Weighted clusters for the spin-1 XXZ model with single-ion anisotropy on the triangle-decorated square lattice, J = (1, 0.5), Δ = 2, D = 2

Spins 1 sit on the infinite square lattice with an extra site joined to both ends of every bond. Its 2D cell has three sites (A, B1, B2), and A(1,0) is A shifted by (1,0) cells. Each cell's six bonds form two symmetry classes:
class 1, J₁ = 1: A–A(1,0), A–A(0,1) (original bonds, making a connected net)
class 2, J₂ = 0.5: A–B1, A–B1(0,1), A–B2, A–B2(1,0) (making a connected net)
H = Σ J (SˣᵢSˣⱼ + SʸᵢSʸⱼ + Δ SᶻᵢSᶻⱼ) + D Σ (Sᶻᵢ)² counts each bond once, with Δ = 2, D = 2 and ħ = 1. Bound the ground-state energy per site, e.

Bounds are rounded outwards (lower ones down, upper ones up), and the levels in the term-by-term sum down. Gaps and percentages come from the printed numbers.

Let t₁, t₂ be the means of ⟨SˣSˣ + SʸSʸ⟩ over each class, z₁, z₂ those of ⟨SᶻSᶻ⟩ over each class and q(A), q(B) those of ⟨(Sᶻ)²⟩ over each letter's sites. Then e = (2/3)t₁ + (2/3)t₂ + (4/3)z₁ + (4/3)z₂ + (2/3)q(A) + (4/3)q(B). One bond splits by its total Sᶻ, with levels −1 ± √3, −2, −1, 1, 2 in class 1; −0.5 ± √0.75, −1, −0.5, 0.5, 1 in class 2. (Sᶻ)² is 0 or 1. Term by term, e ≥ −(2/3) × 2.7321 − (4/3) × 1.3661 > −3.6429.

Any state bounds e from above. These repeat a unit along the given cell vectors, perhaps with commuting or disjoint gates on top, so that interval arithmetic can evaluate them on the infinite lattice.
optimized unit | repeated by | e ≤
six unentangled spins | (1,1) (1,−1) | −0.6666
one 10-site and two 1-site clusters | (2,0) (0,2) | −0.7264
one 10-site and two 1-site clusters joined by two 3-site gates | (2,0) (0,2) | −0.7507

For Anderson's cluster bound, spread one cell's total couplings, 2 for t₁, 2 for t₂, 4 for z₁, 4 for z₂, 2 for q(A) and 4 for q(B), over the matching terms in a cluster, to make an operator W. Averaged over its symmetry copies, ⟨W⟩ = 3e in the ground state, so e ≥ λ/3 for its lowest eigenvalue λ. The weights can be tuned, and other terms added with weights that cancel over equivalent places, since neither changes that average. These are five of 32 clusters tried with tuned weights, each the best trade-off of bound and simplicity in its size range, except IV, picked as a weaker contrast:
I, a class-2 bond with two of its seven neighbours: A, B1, A(0,−1), A(0,1)
II, a class-2 bond with three of its seven neighbours: A, B1, A(0,−1), A(1,0), A(−1,0)
III, a class-2 bond with five of its seven neighbours: A, B1, A(0,−1), B1(0,1), A(0,1), A(1,0), A(−1,0)
IV, A with six of its eight neighbours: A, B2, A(−1,0), B2(1,0), A(1,0), B1, B1(0,1)
V, A with its eight neighbours: A, B1, B2, B1(0,1), B2(1,0), A(1,0), A(−1,0), A(0,1), A(0,−1)

The table has certified lower bounds on e, with the number of free weights in brackets. The gap is from a row's best bound to the best trial state's energy, relative to 2.0840, that state's depth below the infinite-temperature energy 4/3.
cluster | sites | bonds by class | equal weights | tuned weights | added pair terms | added three-site terms | gap | seconds
I | 4 | 2+2 | −0.9961 | −0.9757 (6) | −0.9751 (8) | −0.9735 (12) | 11% | 0.1
II | 5 | 3+2 | −0.9340 | −0.8932 (6) | −0.8926 (8) | −0.8918 (12) | 6.8% | 0.4
III | 7 | 4+4 | −0.8720 | −0.8310 (6) | −0.8281 (11) | −0.8273 (25) | 3.7% | 3
IV | 7 | 2+6 | −0.9842 | −0.9554 (6) | −0.9546 (11) | −0.9541 (25) | 9.8% | 2
V | 9 | 4+8 | −0.8412 | −0.8043 (3) | −0.8031 (4) | not run | 2.5% | 7
On V, tuned weights close 41% of the gap from −0.8412 and added pair terms 1.3%. The 5 sites of II beat the 7 of IV by 0.0623.

Number the sites of V from 1 to 9. Each row's terms share its weight evenly.
for | terms | equal weight | mean in a ground state of that W | tuned weight
t₁ | 1–6, 1–7, 1–8, 1–9 | 2 | −0.282 | 2
t₂ | 1–2, 1–3, 1–4, 1–5 | 1 | −0.060 | 1.34
t₂ | 2–9, 3–7, 4–8, 5–6 | 1 | −0.352 | 0.66
z₁ | 1–6, 1–7, 1–8, 1–9 | 4 | −0.878 | 4
z₂ | 1–2, 1–3, 1–4, 1–5 | 2 | −0.032 | 0.1
z₂ | 2–9, 3–7, 4–8, 5–6 | 2 | −0.003 | 3.9
q(A) | 1 | 0.4 | 0.916 | −0.36
q(A) | 6, 7, 8, 9 | 1.6 | 0.946 | 2.36
q(B) | 2, 3, 4, 5 | 4 | 0.038 | 4
Equal weights let t₂ be −0.352 on 2–9 but −0.060 on the equivalent 1–2. Tuning gives these two terms the weights 0.17 and 0.34, and both means become −0.148 in a mixture of the tuned W's lowest states. For total Sᶻ = 1, 2, 3, 4, 5, W's lowest levels are −2.3444, −2.3827, −2.4129, −0.5829, 1.3087, and no other sector goes below the least of them. With these rounded weights, interval Cholesky factorization proves W ≥ −2.4130, so e ≥ −0.8044. The table's −0.8043 comes from a separate certificate, with the weights tuned to seven decimals.

That optimum still tells apart operators that the lattice makes equivalent. Added terms equalize the set below.
added terms | mean beforehand | weight
(Sᶻ₁)²(Sᶻ₂)², (Sᶻ₁)²(Sᶻ₃)², (Sᶻ₁)²(Sᶻ₄)², (Sᶻ₁)²(Sᶻ₅)² | 0.011 | 3.508
(Sᶻ₅)²(Sᶻ₆)², (Sᶻ₃)²(Sᶻ₇)², (Sᶻ₄)²(Sᶻ₈)², (Sᶻ₂)²(Sᶻ₉)² | 0.008 | −3.508
The nine earlier weights are now 2, 1.24, 0.76, 4, 1.322, 2.678, −0.435, 2.435, 4. With this rounding, W ≥ −2.4091, so e ≥ −0.8031, a gain of 0.0013.

So −0.8031 ≤ e ≤ −0.7507, which is 0.0841 to 0.1365 below the unentangled state's −0.6666.
uncertified mean | optimum of cluster V | best trial state | difference × coefficient in e
t₁ | −0.3425 | −0.1487 | 0.1292
t₂ | −0.1435 | −0.0994 | 0.0294
z₁ | −0.8095 | −0.9217 | −0.1496
z₂ | −0.0057 | −0.0035 | 0.0029
q(A) | 0.8824 | 0.9577 | 0.0502
q(B) | 0.0146 | 0.0074 | −0.0096
The last column adds up to 0.0525, which differs from cluster V's gap of 0.0524 as its optimum's means are only approximate.

Retuning cluster III, without added terms, at other values of D gives these bounds, beside some of its uncertified means:
D | e ≥ | q(A) | q(B)
0.5 | −1.3495 | 0.91 | 0.13
1 | −1.1646 | 0.92 | 0.07
1.5 | −0.9934 | 0.91 | 0.04
2.5 | −0.6775 | 0.82 | 0.03
3 | −0.5428 | 0.66 | 0.02
4 | −0.4055 | 0.26 | 0.01
Used as a trial state at another D, the original ground state has energy e + ((1/3)q(A) + (2/3)q(B))(D − 2), which can't be below that row's bound. Since e ≤ −0.7507, D = 3 gives (1/3)q(A) + (2/3)q(B) ≥ (−0.5428 + 0.7507)/1 ≥ 0.207 and D = 0.5 gives (1/3)q(A) + (2/3)q(B) ≤ (−1.3495 + 0.7507)/(−1.5) ≤ 0.400.